Temple's inequality for the transverse-field Ising model on a trigonal bipyramid

The bonds ⟨ij⟩ are 1–2, 1–3, 1–4, 1–5, 2–3, 2–4, 2–5, 3–4, 3–5. With Pauli matrices, H = Σ J ZᵢZⱼ − Σ h Xᵢ. Enclose the lowest eigenvalue E₀ for
  (a) J = −3; h = 4
  (b) J = 1 on 1–2, 1–3, 2–3 and −1 elsewhere; h = 4 on sites 4, 5 and 1 elsewhere
  (c) J = −1; h = 4

Bounds on energies and overlaps are rounded outwards (lower ones down, upper ones up). Percentages come from the rounded numbers as printed.

(a) No off-diagonal element is positive, so by Perron–Frobenius some ground state is nonnegative and has every symmetry. Up to the site permutations (1 2 3), (1 2) and (4 5), and flipping all spins, the amplitudes (with their weights) are ψ₁ on ↑↑↑↑↑ (2), ψ₂ on ↓↑↑↑↑ (6), ψ₃ on ↑↑↑↓↑ (4), ψ₄ on ↓↓↑↑↑ (6), ψ₅ on ↓↑↑↓↑ (12), ψ₆ on ↑↑↑↓↓ (2). The weight w counts the configurations that share an amplitude. H is symmetric for the squared norm Σ wψ², and ⟨H⟩ = Σ wψ(Hψ)/Σ wψ². On the amplitudes, H acts as
  (Hψ)₁ = −27ψ₁ − 12ψ₂ − 8ψ₃
  (Hψ)₂ = −4ψ₁ − 3ψ₂ − 8ψ₄ − 8ψ₅
  (Hψ)₃ = −4ψ₁ − 9ψ₃ − 12ψ₅ − 4ψ₆
  (Hψ)₄ = −8ψ₂ + 9ψ₄ − 8ψ₅ − 4ψ₆
  (Hψ)₅ = −4ψ₂ − 4ψ₃ − 4ψ₄ − 5ψ₅
  (Hψ)₆ = −8ψ₃ − 12ψ₄ + 9ψ₆

Delete row and column 1. What is left maps (2, 3, 2, 2, 2) to (−38, −59, −22, −38, −30), so none of its levels is below the smallest entry-by-entry ratio of the second vector to the first (Barta). By interlacing, the second level of these equations is at least β = −59/3. Then ⟨(H − E₀)(H − β)⟩ ≥ 0 gives E₀ ≥ ⟨H⟩ − σ²/(β − ⟨H⟩), for a state of variance σ² with ⟨H⟩ < β (Temple), while E₀ ≤ ⟨H⟩.

ψ = (4, 1, 1, 0, 0, 0) has Hψ = (−128, −19, −25, −8, −8, −8), and
  ⟨ψ|ψ⟩ = 32 + 6 + 4 = 42
  ⟨ψ|Hψ⟩ = −1024 − 114 − 100 = −1238
  ⟨Hψ|Hψ⟩ = 32768 + 2166 + 2500 + 384 + 768 + 128 = 38714
So ⟨H⟩ = −1238/42 = −619/21 ≤ −29.4761 and σ² = 38714/42 − (1238/42)² ≈ 52.9161. In terms of the three sums, Temple's bound is (β⟨ψ|Hψ⟩ − ⟨Hψ|Hψ⟩)/(β⟨ψ|ψ⟩ − ⟨ψ|Hψ⟩), so E₀ ≥ [−(59/3)·(−1238) − 38714]/[−(59/3)·42 + 1238] ≥ −34.8706.

ψ = (16, 3, 4, 1, 1, 1) has Hψ = (−500, −89, −116, −27, −37, −35), and
  ⟨ψ|ψ⟩ = 512 + 54 + 64 + 6 + 12 + 2 = 650
  ⟨ψ|Hψ⟩ = −16000 − 1602 − 1856 − 162 − 444 − 70 = −20134
  ⟨Hψ|Hψ⟩ = 500000 + 47526 + 53824 + 4374 + 16428 + 2450 = 624602
So ⟨H⟩ = −20134/650 ≤ −30.9753 and σ² = 624602/650 − (20134/650)² ≈ 1.4517. Then E₀ ≥ [−(59/3)·(−20134) − 624602]/[−(59/3)·650 + 20134] ≥ −31.1038. This state's squared overlap with the ground state is at least (β − ⟨H⟩)/(β − E₀) (Eckart), and so by the lower bound at least 0.988.

Hence −31.1038 ≤ E₀ ≤ −30.9753, a gap of 3.2% of the trial energy's depth below the best unsymmetrized configuration (at −27). Numerically (uncertified) E₀ ≈ −31.0146, so the lower bound has 69% of the slack.

(b) Now
  (Hψ)₁ = −3ψ₁ − 3ψ₂ − 8ψ₃
  (Hψ)₂ = −ψ₁ − 3ψ₂ − 2ψ₄ − 8ψ₅
  (Hψ)₃ = −4ψ₁ + 3ψ₃ − 3ψ₅ − 4ψ₆
  (Hψ)₄ = −2ψ₂ + ψ₄ − 8ψ₅ − ψ₆
  (Hψ)₅ = −4ψ₂ − ψ₃ − 4ψ₄ − 3ψ₅
  (Hψ)₆ = −8ψ₃ − 3ψ₄ + 9ψ₆

Delete row and column 2. What is left maps (5, 3, 2, 2, 2) to (−39, −25, −16, −17, −12), so β = −17/2.

ψ = (3, 4, 2, 3, 3, 1) has Hψ = (−37, −45, −19, −30, −39, −16), and
  ⟨ψ|ψ⟩ = 18 + 96 + 16 + 54 + 108 + 2 = 294
  ⟨ψ|Hψ⟩ = −222 − 1080 − 152 − 540 − 1404 − 32 = −3430
  ⟨Hψ|Hψ⟩ = 2738 + 12150 + 1444 + 5400 + 18252 + 512 = 40496
So ⟨H⟩ = −3430/294 = −35/3 ≤ −11.6666 and σ² = 40496/294 − (3430/294)² ≈ 1.6304. Then E₀ ≥ [−(17/2)·(−3430) − 40496]/[−(17/2)·294 + 3430] ≥ −12.1816.

ψ = (12, 16, 7, 11, 13, 4) has Hψ = (−140, −186, −82, −129, −154, −53), and
  ⟨ψ|ψ⟩ = 288 + 1536 + 196 + 726 + 2028 + 32 = 4806
  ⟨ψ|Hψ⟩ = −3360 − 17856 − 2296 − 8514 − 24024 − 424 = −56474
  ⟨Hψ|Hψ⟩ = 39200 + 207576 + 26896 + 99846 + 284592 + 5618 = 663728
So ⟨H⟩ = −56474/4806 ≤ −11.7507 and σ² = 663728/4806 − (56474/4806)² ≈ 0.0244. Then E₀ ≥ [−(17/2)·(−56474) − 663728]/[−(17/2)·4806 + 56474] ≥ −11.7583. This state's squared overlap with the ground state is at least 0.997.

Hence −11.7583 ≤ E₀ ≤ −11.7507, a gap of 0.087% of the trial energy's depth below the best unsymmetrized configuration (at −3). Numerically E₀ ≈ −11.75221, so the lower bound has 80% of the slack.

(c) Now
  (Hψ)₁ = −9ψ₁ − 12ψ₂ − 8ψ₃
  (Hψ)₂ = −4ψ₁ − ψ₂ − 8ψ₄ − 8ψ₅
  (Hψ)₃ = −4ψ₁ − 3ψ₃ − 12ψ₅ − 4ψ₆
  (Hψ)₄ = −8ψ₂ + 3ψ₄ − 8ψ₅ − 4ψ₆
  (Hψ)₅ = −4ψ₂ − 4ψ₃ − 4ψ₄ − 7ψ₅
  (Hψ)₆ = −8ψ₃ − 12ψ₄ + 3ψ₆

Delete row and column 2. What is left maps (5, 5, 2, 3, 4) to (−85, −87, −34, −49, −52), so β = −87/5.

ψ = (4, 2, 3, 2, 2, 2) has Hψ = (−84, −50, −57, −34, −42, −42), and
  ⟨ψ|ψ⟩ = 32 + 24 + 36 + 24 + 48 + 8 = 172
  ⟨ψ|Hψ⟩ = −672 − 600 − 684 − 408 − 1008 − 168 = −3540
  ⟨Hψ|Hψ⟩ = 14112 + 15000 + 12996 + 6936 + 21168 + 3528 = 73740
So ⟨H⟩ = −3540/172 = −885/43 ≤ −20.5813 and σ² = 73740/172 − (3540/172)² ≈ 5.1271. Then E₀ ≥ [−(87/5)·(−3540) − 73740]/[−(87/5)·172 + 3540] = −1265/57 ≥ −22.1930.

ψ = (14, 8, 9, 6, 7, 6) has Hψ = (−294, −168, −191, −126, −141, −126), and
  ⟨ψ|ψ⟩ = 392 + 384 + 324 + 216 + 588 + 72 = 1976
  ⟨ψ|Hψ⟩ = −8232 − 8064 − 6876 − 4536 − 11844 − 1512 = −41064
  ⟨Hψ|Hψ⟩ = 172872 + 169344 + 145924 + 95256 + 238572 + 31752 = 853720
So ⟨H⟩ = −41064/1976 = −5133/247 ≤ −20.7813 and σ² = 853720/1976 − (41064/1976)² ≈ 0.1789. Then E₀ ≥ [−(87/5)·(−41064) − 853720]/[−(87/5)·1976 + 41064] ≥ −20.8343. This state's squared overlap with the ground state is at least 0.984.

Hence −20.8343 ≤ E₀ ≤ −20.7813, a gap of 0.45% of the trial energy's depth below the best unsymmetrized configuration (at −9). Numerically E₀ ≈ −20.7916, so the lower bound has 81% of the slack.